How many s, p, d, f and g electrons does Er¹³⁺ have?

The erbium ion Er¹³⁺ has 55 electrons and a fixed nucleus, with H = Σᵢ(−½∇ᵢ² − 68/rᵢ) + W (continuum, nonrelativistic, atomic units), where W sums 1/rᵢⱼ over 1485 pairs. Let n count the electrons with orbital angular momentum l. Bound ⟨n⟩ in an exact ground state, of energy E.

Bounds are rounded outwards (lower ones down, upper ones up). The gap and percentages come from the printed numbers.

The Hartree–Fock determinant [Kr] 4d¹⁰ 4f⁸ 5s ⁸F gives E ≤ −12446. So for any number t, a lower bound L on H + tn gives, in the ground state, t⟨n⟩ ≥ L − E ≥ L + 12446. Smearing the 55 electrons to Gaussians of width s lowers their repulsion, and their difference from a screening charge (charges q shaped like exp(−r²/a²)) has a positive Coulomb energy. Dropping that square gives Onsager's inequality W ≥ Σᵢu(rᵢ) − D, with u(r) = maxₛ[Σq erf(r/√(a² + s²))/r − 1/(√(2π)s)] and D = ΣΣqq′/√(π(a² + a′²)). That leaves independent electrons, whose lowest levels we add up. At t = 0, (q, a) = (1.7, 0.022), (6.2, 0.063), (16.7, 0.17), (29.9, 0.48) gives D ≤ 4360.80 (the unrounded sum of self-energies near 52.4, 243, 654, 743 and cross terms near 178, 187, 119, 644, 432, 1106). At a few radii, with one term for each Gaussian and the smeared electron's self-energy last, adding the terms as rounded:

r | best s | u(r) | screened charge 68 − ru
0.01 | 0.015 | 69 + 107 + 110 + 70 − 27 = 329 | 64.7
0.03 | 0.020 | 48 + 99 + 109 + 70 − 20 = 306 | 58.8
0.1 | 0.041 | 17.0 + 58.3 + 97.1 + 69.0 − 9.7 = 231.7 | 44.8
0.3 | 0.097 | 5.7 + 20.7 + 54.0 + 61.2 − 4.1 = 137.5 | 26.8
1 | 0.34 | 1.70 + 6.20 + 16.70 + 29.42 − 1.17 = 52.85 | 15.2
3 | 1.3 | 0.57 + 2.06 + 5.56 + 9.94 − 0.31 = 17.82 | 14.5

Lower bounds on the filled levels of −½∇² − 68/r + u are 1s² −1996.46, 2s² −334.66, 2p⁶ −321.38, 3s² −83.59, 3p⁶ −77.33, 3d¹⁰ −65.37, 4s² −24.66, 4p⁶ −22.05, 4d¹⁰ −17.23, 4f⁹ −10.92, so E ≥ −8327.58 − 4360.80 ≥ −12689. That gap, 243 or 2.0% of the upper bound's size, gets divided by t, so t can't be small, while a large t distorts the atom.

The term tn shifts every level of one l by t, so t > 0 bounds the count from below and t < 0 from above. Each time the screening is refitted and the levels are refilled. An l that the determinant leaves empty is only lowered. The table has the best t tried from a round series, and, if that gives information, a smaller and a larger one.

l | t | L | count
s | 150 | −11915 | ≥ 3.5
s | 300 | −11315 | ≥ 3.7
s | 700 | −10451 | ≥ 2.8
s | −15 | −12871 | ≤ 28.4
s | −30 | −13148 | ≤ 23.4
s | −70 | −14354 | ≤ 27.3
p | 30 | −12261 | ≥ 6.1
p | 70 | −11783 | ≥ 9.4
p | 150 | −11280 | ≥ 7.7
p | −15 | −13056 | ≤ 40.7
p | −30 | −13546 | ≤ 36.7
p | −70 | −15093 | ≤ 37.9
d | 30 | −12317 | ≥ 4.3
d | 70 | −11947 | ≥ 7.1
d | 150 | −11914 | ≥ 3.5
d | −30 | −13569 | ≤ 37.5
d | −70 | −15049 | ≤ 37.2
d | −150 | −18435 | ≤ 40.0
f | 5000 | −12666 | ≥ −0.1 (no information)
f | −15 | −12881 | ≤ 29.0
f | −30 | −13243 | ≤ 26.6
f | −70 | −14325 | ≤ 26.9
g | −10 | −12703 | ≤ 25.7
g | −20 | −12801 | ≤ 17.8
g | −50 | −13519 | ≤ 21.5

With the s levels raised by 300, (q, a) = (1.8, 0.022), (5.9, 0.064), (14.8, 0.16), (32.1, 0.47) gives D ≤ 4300.31 and, per electron, the lower bounds 1s² −1699.15, 2p⁶ −324.07, 3p⁶ −78.88, 3d¹⁰ −67.14, 2s² −37.20, 4p⁶ −22.25, 4d¹⁰ −17.43, 4f¹³ −11.11, so H + tn ≥ −7014.03 − 4300.31 ≥ −11315. Compared with t = 0, the filling has 4 more in 4f, with 2 fewer in 3s and 2 fewer in 4s. Hence the s count is ≥ (−11315 + 12446)/300 ≥ 3.7.

With the p levels lowered by 30, (q, a) = (3.9, 0.032), (14.7, 0.12), (17.7, 0.32), (17.8, 1.4) gives D ≤ 3524.64 and, per electron, the lower bounds 1s² −2017.16, 2p⁶ −371.86, 2s² −355.12, 3p⁶ −126.74, 3s² −102.93, 3d¹⁰ −85.02, 4p⁶ −66.39, 5p⁶ −46.46, 4s² −39.05, 6p⁶ −38.40, 7p⁶ −34.96, 8p −33.31, so H + tn ≥ −10020.89 − 3524.64 ≥ −13546. Compared with t = 0, the filling has 6 more in 5p, 6 more in 6p, 6 more in 7p and 1 more in 8p, with 10 fewer in 4d and 9 fewer in 4f. Hence the p count is ≤ (−13546 + 12446)/(−30) ≤ 36.7.

With the d levels lowered by 70, (q, a) = (2.8, 0.027), (11.7, 0.096), (19.9, 0.26), (19.7, 0.99) gives D ≤ 3764.35 and, per electron, the lower bounds 1s² −2009.90, 2s² −348.21, 2p⁶ −334.90, 3d¹⁰ −149.27, 3s² −97.44, 4d¹⁰ −97.40, 3p⁶ −91.22, 5d¹⁰ −81.62, 6d⁷ −76.16, so H + tn ≥ −11283.84 − 3764.35 ≥ −15049. Compared with t = 0, the filling has 10 more in 5d and 7 more in 6d, with 2 fewer in 4s, 6 fewer in 4p and 9 fewer in 4f. Hence the d count is ≤ (−15049 + 12446)/(−70) ≤ 37.2.

Taking the best rows, and that each count lies between 0 and 55:

l | determinant | certified
s | 2 + 2 + 2 + 2 + 1 | 3.7 to 23.4
p | 6 + 6 + 6 | 9.4 to 36.7
d | 10 + 10 | 7.1 to 37.2
f | 8 | 0.0 to 26.6
g | 0 | 0.0 to 17.8

The lower bounds account for 20.2 of the 55 electrons, or 37%. The table shows a positive mean count for s, p and d, and leaves that open for f and g.